Branching on symmetry in a 2-RDM bound: 4 electrons in 6 orbitals of the anion [CH2-]C=O

The anion C₂H₃O⁻ (SMILES [CH2-]C=O, with its heavy atoms numbered from the left). Bond lengths in Å: C1–C2 1.35; C2–O 1.26; C1–H4 1.08. We keep 4 electrons in 6 localized RHF/cc-pVDZ orbitals, and freeze the other 20. Filled in the mean field: 1 = σ(C1–H4), 2 = π(C1–C2). Empty: 3 = π*(C1–C2–O), 4 = σ*(C1–H4), 5 = outer p(C1), 6 = outer σ(C1–H4). Outer orbitals lie beyond the valence shells.

H = Σ h_pq E_pq + ½ Σ (pq|rs)(E_pq E_rs − δ_qr E_ps), where E_pq = a_p†a_q + b_p†b_q, and a and b annihilate up and down electrons. Our bounds are for this finite model, defined by these rounded integrals, with h_pq = h_qp, (pq|rs) = (qp|rs) = (rs|pq) and all others zero. Repulsion integrals under 10 were replaced by their mean field. All energies are in millihartree.
h11 = −1890, h22 = −1350, h33 = −798, h44 = −1020, h55 = −609, h66 = −580, h14 = −150, h16 = 242, h23 = −214, h25 = 236, h35 = 108, h46 = 88
(11|11) = 684, (11|22) = 401, (11|33) = 323, (11|44) = 634, (11|55) = 418, (11|66) = 515, (22|22) = 457, (22|33) = 408, (22|44) = 411, (22|55) = 421, (22|66) = 367, (33|33) = 496, (33|44) = 333, (33|55) = 347, (33|66) = 301, (44|44) = 641, (44|55) = 432, (44|66) = 482, (55|55) = 436, (55|66) = 369, (66|66) = 435
(12|12) = 25, (13|13) = 14, (14|14) = 151, (15|15) = 14, (16|16) = 94, (23|23) = 98, (24|24) = 17, (25|25) = 75, (26|26) = 33, (34|34) = 11, (35|35) = 47, (45|45) = 21, (46|46) = 34, (56|56) = 23
(11|16) = −160, (11|23) = 94, (11|25) = −73, (11|35) = −63, (11|46) = 10, (22|14) = 83, (22|16) = −32, (22|23) = 43, (22|25) = −89, (22|35) = −53, (22|46) = 13, (33|14) = 63, (33|16) = −23, (33|23) = −53, (33|25) = −83, (33|46) = 11, (44|16) = −131, (44|23) = 96, (44|25) = −92, (44|35) = −76, (55|14) = 80, (55|16) = −40, (55|23) = 81, (55|25) = −87, (55|35) = −71, (66|16) = −91, (66|23) = 65, (66|25) = −41, (66|35) = −37, (66|46) = 16
(12|13) = 18, (12|24) = 17, (12|26) = 18, (12|34) = 14, (12|45) = −19, (12|56) = 13, (13|24) = 12, (13|26) = 12, (13|34) = 11, (13|45) = −14, (14|23) = 31, (14|25) = −55, (14|35) = −40, (14|46) = −32, (15|24) = −10, (16|23) = −20, (16|25) = 23, (16|35) = 19, (23|25) = −26, (23|35) = −53, (24|26) = 10, (24|34) = 13, (24|45) = −14, (25|35) = 44, (26|36) = 13, (26|56) = 20, (34|45) = −12

We want a narrow window on the energy E of the lowest singlet. Does symmetry help more than further positivity conditions? The variational 2-RDM (two-electron reduced density matrix) lower bound, or bootstrap, is a semidefinite program. Its unknowns are the one- and two-body moments (expectation values), and it minimizes ⟨H⟩ under conditions that the true state meets. The moments that it finds, the minimizer, need not be those of any state. They can be taken real, and averaged over spin rotations and the changes of orbitals' signs that leave H unchanged. We start with the sum rules ⟨N⟩ = 4, ⟨E_pq N⟩ = 4⟨E_pq⟩ and ⟨S²⟩ = 0, and with ⟨O†O⟩ ≥ 0 for every O that removes two electrons (the P condition), adds two (Q) or moves one (G). Our plan from the start is to branch on a symmetry. In the first step we compare that with some cheap conditions, and then we set a target for the gap. At each later step we try further conditions, going on to larger ones, up to a limit, if none gains much. We shortlist them by their results, and from that list keep the cheapest that meets the target, or else the cheapest that gains at least half as much as the best.

For orbital 1, say, α1 = a1†a1, β1 = b1†b1, α1′ = 1 − α1, n1 = E11, m1 = 2 − n1, S1 is its spin, and s1 and d1 project on single and double occupation. A configuration lists the number of electrons in each orbital. The upper bound comes from a trial state, here the lowest singlet eigenvector, at −3826.388. Its main configurations, with their weights rounded down, are 220000 97.1%, 202000 1.2%, 020200 0.65%, 110110 0.23%, 020002 0.15%, 200020 0.14%. Numbers are computed in floating point unless they are called proved. Proved bounds are rounded outwards. Unproved energies and gains can be off by 1 in their last digit, as we round them so that they add up. Working uses the printed numbers, an expectation value given without working uses the unrounded moments, and a 0 may be a small number rounded.

Step 1. P, Q and G give −3828.969, which leaves a gap of 2.581. We show a few of the moments, rounded, in units of 10⁻⁴. We mostly pick ones that differ a lot from the trial state's, or that a test below depends on.
moment | meaning | trial state | minimizer
d6 | outer σ(C1–H4) doubly occupied | 19 | 27
m1m2 | holes in σ(C1–H4) times holes in π(C1–C2) | 59 | 150
m1n3 | holes in σ(C1–H4) times electrons in π*(C1–C2–O) | 29 | 73
m2n4 | holes in π(C1–C2) times electrons in σ*(C1–H4) | 46 | 99
S2·S6 | spin correlation of π(C1–C2) and outer σ(C1–H4) | −3 | −6
E41² | a pair from σ(C1–H4) to σ*(C1–H4) | −1623 | −1728
E61² | a pair from σ(C1–H4) to outer σ(C1–H4) | −796 | −891
Against the trial state, the minimizer changes the terms of H that move no electrons by +3.25. Among the others, it saves most on moving a pair from σ(C1–H4) to σ*(C1–H4) (−1.59), then a pair from σ(C1–H4) to outer σ(C1–H4) (−0.89), then two electrons from σ(C1–H4) and π(C1–C2) to π*(C1–C2–O) and outer σ(C1–H4) (−0.77).
With K = n3 + n4 + n5 + n6 electrons excited, ⟨K(K − 1)⟩/⟨K⟩ would be 1 for double excitations alone. It is 1.01 in the trial state and 1.32 in the minimizer, whose excitations come in larger bunches.

To find the numbered tests, we scan thousands of simple inequalities at the minimizer, and pick a few that it breaks, favouring short ones with a large estimated gain.

(1) The spin of outer σ(C1–H4) can't pair fully with σ(C1–H4) and π(C1–C2) at once. They have spin j ≤ 1, and its product with a spin ½ is at least −(j + 1)/2. So S6·(S1 + S2) ≥ −s6.
⟨s6 + S1·S6 + S2·S6⟩ = 10 + (−11) + (−6) = −7, which is impossible. The trial state gives 2.7.

Erdahl's T2 condition is ⟨O†O + OO†⟩ ≥ 0 for any sum O of products of a creator followed by two annihilators. The three-body terms cancel. Braces limit O to some orbitals. We can ask that a few orbitals have a positive reduced density matrix, with only the electron numbers and spins that the other orbitals can complete. Its higher moments are new unknowns, shared with any other condition on those orbitals.
A condition's cost is its number of Lagrange multipliers: one for an equation or inequality, and r(r + 1)/2 for each spin block with r rows, which makes 2034 for P, Q and G. Its least eigenvalue is that of its matrix at the current minimizer, in the moments' units, with a row for each distinct product of operators. Its gain is the rise in the bound when we add it and solve again. A density matrix has a row for each allowed state. Higher moments are chosen to make the least eigenvalue as large as possible, even where kept conditions share them.
To search for good orbitals for a type of condition, we estimate the gains of many choices, solve with up to three of the most promising, and list the best. Other candidates may just take the orbitals of a numbered test. In all we solve with 7 conditions, and list 3.
condition | cost | least eigenvalue | gain
density matrix of {4,6} | 15 | −2.0 | 0.089
T2 on {1,6} | 39 | −2.6 | 0.079
density matrix of {1,2,6} | 91 | −0.89 | 0.485

Now consider symmetry. Every term of H changes the number of electrons in {1,4,6} by an even amount, so an eigenstate can be taken to have a definite parity there, which is that of the number of singly occupied orbitals.
{1,4,6} is even in the trial state, which requires four inequalities. The minimizer does worst on −s1 + s4 + s6 ≥ 0, with ⟨−s1 + s4 + s6⟩ = −43 + 31 + 10 = −2, which shows that it mixes in the other parity.

We can add the density matrix of such a set with both parities, or branch: solve once with only its even states and once with only its odd ones, and take the lower of the two bounds.
orbitals | both parities | even | odd | gain
{1,4,6} | −3828.624 | −3828.595 | −3249.506 | 0.374
As planned, we branch on {1,4,6}, which gains less than the best of the conditions above, even though we put a low cap on their cost. The density matrix with both parities already gives 0.345 of that gain. Adding all of T1 instead, as defined below, would gain 1.042 at a cost of 2695. The odd branch is already above the trial state, so only the even one needs more work, and its gap is 2.207. We set a target of 0.2. From now on, a density matrix keeps only the states that can occur in that branch.

Step 2. The unit is now 10⁻⁵.
moment | meaning | trial state | minimizer
d4 | σ*(C1–H4) doubly occupied | 676 | 777
d6 | outer σ(C1–H4) doubly occupied | 185 | 239
m1m2 | holes in σ(C1–H4) times holes in π(C1–C2) | 586 | 1489
m2n3 | holes in π(C1–C2) times electrons in π*(C1–C2–O) | 5387 | 5727
E41² | a pair from σ(C1–H4) to σ*(C1–H4) | −16228 | −17140
⟨K(K − 1)⟩/⟨K⟩ is 1.34, against 1.01 in the trial state.

T1 is like T2, but for products of three annihilators. The negative eigenvalues of the whole T1 matrix, over spin orbitals, add up to −1329 in those units, with most weight on products of the orbitals 124 (11%), 114 (9%), 223 (9%) and 116 (8%). Those of T2 add up to −17638, led by 1†23 (4%), 1†12 (3%), 2†12 (3%) and 3†14 (3%).

(2) The spin of π(C1–C2) can couple to σ*(C1–H4) only while that holds one electron, and S2·S4 is −¾ in a singlet and ¼ in a triplet. So S2·S4 ≤ ¼ s4.
⟨¼ s4 − S2·S4⟩ = ¼(269) − 101 ≈ −34, which is impossible. The trial state gives 21.2.

(3) W = 8 S1·S6 + 3 S2·S6 vanishes unless outer σ(C1–H4) has an unpaired electron. If only orbital 1 has one too, W ≥ −6, and if only 2 has, W ≥ −9/4. If both have, W is 11/4 in the quartet and −25/4 or ¾ in the doublets. So W ≥ −(25/4) s6.
⟨(25/4) s6 + 8 S1·S6 + 3 S2·S6⟩ = (25/4)(127) + 8(−90) + 3(−84) ≈ −178, which is impossible. The trial state gives 118. Mixing in 178/296 ≈ 60% of the trial state would repair it, so alone it can close at most that much of the gap.

(4) X = α2′ + β5 − α3 − α5 takes integer values, so X(X − 1) ≥ 0.
⟨½X(X − 1)⟩ = ⟨α3 + α5 − α2′α3 − α2′α5 + α2′β5 + α3α5 − α3β5 − α5β5⟩ = 1480 + 374 − 1479 − 374 + 233 + 3 − 37 − 221 = −21, which is impossible. The trial state gives 36. So alone it can close at most 21/57 ≈ 37% of the gap.

Three sets in braces give the orbitals for each of O's three factors. Doublet or quartet limits O to that spin.
We solve with 23 conditions, and list 12.
condition | cost | least eigenvalue | gain
(3) alone | 1 | – | 0.060
(4) alone | 1 | – | 0.037
T2 on {4,6}†{5}{6} | 13 | −15 | 0.010
density matrix of {2,4} | 15 | −17 | 0.009
quartet T2 on {6}†{2,3}{1,3,4,6} | 28 | −35 | 0.060
(2) for every choice of orbitals | 30 | – | 0.020
T1 on {1,2,3} | 37 | 145 | 0.000
(4) for every choice of orbitals | 60 | – | 0.037
density matrix of {1,2,6} | 80 | −7.2 | 0.298
density matrices of {1,5,6} and {4,5,6} | 160 | −8.2 | 0.298
quartet T2 on {3,4,5,6}†{4,6}{1,2,6} | 210 | −65 | 0.487
T1 on {2,3,5,6} | 220 | −29 | 0.015
We keep the density matrix of {1,2,6}, and the gap falls to 1.909.

Step 3. The unit is now 10⁻⁴.
moment | meaning | trial state | minimizer
d5 | outer p(C1) doubly occupied | 15 | 20
m1m2 | holes in σ(C1–H4) times holes in π(C1–C2) | 59 | 137
m2n4 | holes in π(C1–C2) times electrons in σ*(C1–H4) | 46 | 100
S1·S5 | spin correlation of σ(C1–H4) and outer p(C1) | 5 | 9
E41² | a pair from σ(C1–H4) to σ*(C1–H4) | −1623 | −1700
⟨K(K − 1)⟩/⟨K⟩ is 1.30, against 1.01 in the trial state.

The negative eigenvalues of T1 add up to −122, led by 124 (13%), 114 (12%), 123 (11%) and 223 (9%). Those of T2 add up to −1515, led by 1†23 (4%), 3†14 (4%), 4†14 (3%) and 2†12 (3%).

(5) W = 3 S2·S5 − 5 S1·S5 vanishes unless outer p(C1) has an unpaired electron. If only orbital 2 has one too, W ≥ −9/4, and if only 1 has, W ≥ −5/4. If both have, W is −½ in the quartet and −3 or 4 in the doublets. So W ≥ −3 s5.
⟨3 s5 + 3 S2·S5 − 5 S1·S5⟩ = 3(33) + 3(−22) − 5(9) = −12, which is impossible. The trial state gives 20.9.

We solve with 13 conditions, and list 6.
condition | cost | least eigenvalue | gain
T1 on {1,2,3} | 37 | 11 | 0.000
density matrix of {1,2,5} | 80 | −0.78 | 0.140
(5) for every choice of orbitals | 120 | – | 0.013
quartet T2 on {2,3,4}†{1,3,4}{2,3,4} | 171 | −11 | 0.315
quartet T2 on {3,4,5,6}†{4,6}{1,2,6} | 210 | −6.4 | 0.389
T2 on {2,3,5}†{1,4}{1,6} | 276 | −10 | 0.425
We keep quartet T2 on {2,3,4}†{1,3,4}{2,3,4}, and the gap falls to 1.594.

Step 4. The unit is now 10⁻⁵.
moment | meaning | trial state | minimizer
m1m2 | holes in σ(C1–H4) times holes in π(C1–C2) | 586 | 1372
m1n3 | holes in σ(C1–H4) times electrons in π*(C1–C2–O) | 295 | 789
m2n3 | holes in π(C1–C2) times electrons in π*(C1–C2–O) | 5387 | 5645
E41² | a pair from σ(C1–H4) to σ*(C1–H4) | −16228 | −16749
E52² | a pair from π(C1–C2) to outer p(C1) | −7624 | −8545
Against the trial state, the minimizer changes the terms of H that move no electrons by +2.45. Among the others, it saves most on moving a pair from σ(C1–H4) to σ*(C1–H4) (−0.79), then a pair from π(C1–C2) to outer p(C1) (−0.69), then a pair from σ(C1–H4) to outer σ(C1–H4) (−0.65).
⟨K(K − 1)⟩/⟨K⟩ is 1.28, against 1.01 in the trial state.

The negative eigenvalues of T1 add up to −1087, led by 223 (14%), 114 (11%), 225 (9%) and 123 (8%). Those of T2 add up to −11836, led by 1†23 (3%), 4†23 (3%), 3†14 (3%) and 2†14 (3%).

(6) This tests the amplitude for moving a pair from π(C1–C2) to outer p(C1) with the T1 operators u = a2b2a3, v = a1a2b4, w = a2b2a5 and x = a3a5b5, writing (u,v) for ⟨u†v + vu†⟩.
(u,u) = ⟨α2β2α3 + α2′β2′α3′⟩ = ⟨α3 + α2′β2′ − α2′α3 − β2′α3⟩ = 1463 + 1560 − 1457 − 1365 = 201
(v,v) = ⟨α1α2β4 + α1′α2′β4′⟩ = ⟨β4 + α1′α2′ − α1′β4 − α2′β4⟩ = 900 + 296 − 751 − 260 = 185
(w,w) = ⟨α2β2α5 + α2′β2′α5′⟩ = ⟨α5 + α2′β2′ − α2′α5 − β2′α5⟩ = 370 + 1560 − 368 − 221 = 1341
(x,x) = ⟨α3α5β5 + α3′α5′β5′⟩ = ⟨1 − α3 − α5 − β5 + α3α5 + α3β5 + α5β5⟩ = 100000 − 1463 − 370 − 370 + 14 + 32 + 219 = 98062
(u,v) = ⟨a1†b4†b2a3⟩ = −70
(u,w) = ⟨a5†a3 − a5†a3α2′ − a5†a3β2′⟩ = −310 − (−310) − (−246) = 246
(u,x) = ⟨a5†b5†b2a2⟩ = −4272
(v,w) = ⟨a5†b2†b4a1⟩ = 68
(v,x) = 0
(w,x) = ⟨−a3†b5†b2a2⟩ = −1469
For O = 20u + 7v − 3w + x, (O,O) = 400(201) + 49(185) + 9(1341) + 98062 + 280(−70) − 120(246) + 40(−4272) − 42(68) + 14(0) − 6(−1469) = −14446, which is impossible. The trial state gives 28884. So alone it can close at most 14446/43330 ≈ 33% of the gap.

T2′ extends T2 by letting each of its two squares add its own single annihilators, on any of the same orbitals, to O.
We solve with 21 conditions, and list 10.
condition | cost | least eigenvalue | gain
(6) alone | 1 | – | 0.028
(6) with any coefficients | 10 | −38 | 0.040
quartet T2 on {4,5}†{1,4,5}{2,4,5} | 78 | −24 | 0.045
density matrix of {2,4,6} | 80 | −2.2 | 0.239
density matrices of {1,2,5} and {2,3,5} | 129 | −14 | 0.214
density matrices of {1,2,5}, {2,3,5} and {2,4,6} | 209 | −14 | 0.493
T2 on {5}†{1,4,6}{2,3,5} | 216 | −56 | 0.098
T1 on {2,3,5,6} | 220 | −42 | 0.051
T1 on {1,6}{2,4}{1,2,3,4,5,6} | 606 | −65 | 0.093
T2′ on {3,4,6}†{1,2}{1,2,3} | 640 | −31 | 0.233
We keep the density matrices of {1,2,5}, {2,3,5} and {2,4,6}, and the gap falls to 1.101.

Step 5. The unit is now 10⁻⁴.
moment | meaning | trial state | minimizer
m1m2 | holes in σ(C1–H4) times holes in π(C1–C2) | 59 | 118
m1n3 | holes in σ(C1–H4) times electrons in π*(C1–C2–O) | 29 | 71
m2n4 | holes in π(C1–C2) times electrons in σ*(C1–H4) | 46 | 91
E41² | a pair from σ(C1–H4) to σ*(C1–H4) | −1623 | −1672
E52² | a pair from π(C1–C2) to outer p(C1) | −762 | −843
⟨K(K − 1)⟩/⟨K⟩ is 1.23, against 1.01 in the trial state.

The negative eigenvalues of T1 add up to −85, led by 114 (14%), 124 (12%), 123 (10%) and 223 (8%). Those of T2 add up to −874, led by 1†23 (5%), 2†12 (4%), 3†14 (4%) and 3†13 (3%).

We solve with 13 conditions, and list 6.
condition | cost | least eigenvalue | gain
density matrix of {2,4,6} | 80 | 0.05 | 0.000
T1 on {1,2,3,5} | 220 | −0.22 | 0.000
density matrices of {1,2,3}, {1,2,4} and {1,3,4} | 240 | −0.73 | 0.210
T2 on {2,3,5}†{1,6}{4,6} | 276 | −5.7 | 0.136
density matrix of {1,2,4,5} | 364 | −0.97 | 0.440
quartet T2 on {1,2,3,4,5,6}†{1,3,4}{2,3,4} | 666 | −7.4 | 0.230
The last addition has cut the gain of the density matrix of {2,4,6} from 0.239 to 0.000. We keep the density matrix of {1,2,4,5}, and the gap falls to 0.661.

Step 6.
moment | meaning | trial state | minimizer
m2 | holes in π(C1–C2) | 356 | 370
n3 | electrons in π*(C1–C2–O) | 283 | 294
m1m2 | holes in σ(C1–H4) times holes in π(C1–C2) | 59 | 72
E32² | a pair from π(C1–C2) to π*(C1–C2–O) | −2214 | −2255
E61E32 | electrons from σ(C1–H4) to outer σ(C1–H4) and from π(C1–C2) to π*(C1–C2–O) | 562 | 619

The negative eigenvalues of T1 add up to −47, led by 123 (17%), 114 (14%), 124 (10%) and 126 (7%). Those of T2 add up to −390, led by 3†13 (5%), 2†12 (5%), 1†23 (5%) and 1†12 (4%).

We solve with 25 conditions, and list 12. From a long list like this one we also drop some at random, but never the best of all.
condition | cost | least eigenvalue | gain
T1 on {1,2,3,4} | 220 | 4.0 | 0.000
density matrices of {1,2,3}, {1,3,4} and {1,3,5} | 240 | 0.01 | 0.019
density matrix of {1,2,3,6} | 364 | −0.25 | 0.153
density matrices of {1,2,3,6} and {2,3,4,5} | 523 | −0.32 | 0.225
quartet T2 on {1,2,3,4,5,6}†{1,3,4}{2,3,4} | 666 | −3.9 | 0.079
quartet T2 on {1,2,3,4,5,6}†{1,3,6}{2,3,6} | 666 | −2.3 | 0.063
T2 on {3,4,6}†{2,3}{1,2,5} | 681 | −0.71 | 0.022
T1 on {1,2,3,4,6} | 875 | −5.3 | 0.028
all of T1 | 2695 | −7.7 | 0.188
T2 on {1,3,4,6}†{2,3}{1,2,3,4,5,6} | 3906 | −5.0 | 0.181
T2′ on {1,2,3,4,6} | 10455 | −11 | 0.282
T2 on {1,2,3,4,5,6}†{1,2,3,4}{1,2,4,6} | 11421 | −6.5 | 0.287
We keep the density matrix of {1,2,3,6}, and the gap falls to 0.508.

We stop here, at our limit of six steps.

The bound falls short of the target. Without branching, the same additions and the density matrix of {1,4,6} with both parities would leave 0.616. For comparison, the even branch would leave 1.391 with all of T1 at a cost of 2695, or 0.031 with all of T2′ at a cost of 30201.

For the conditions that we kept, the Lagrange multipliers write H as a constant plus terms with nonnegative expectation values (a sum-of-squares certificate, too long to print). Rounding them and the trial state, checking in exact arithmetic and rounding the result outwards proves that the odd branch is at least −3249.507, and that −3826.897 ≤ E ≤ −3826.388.
Evaluating the certificate in the trial state shows where the remaining gap is, rounded so as to add up: 0.049 in P, 0.007 in Q, 0.315 in G, 0.010 in the density matrix of {1,4,6}, 0.001 in the density matrix of {1,2,6}, 0.044 in quartet T2 on {2,3,4}†{1,3,4}{2,3,4}, 0.022 in the density matrices of {1,2,5}, {2,3,5} and {2,4,6}, 0.026 in the density matrix of {1,2,4,5} and 0.034 in the density matrix of {1,2,3,6}.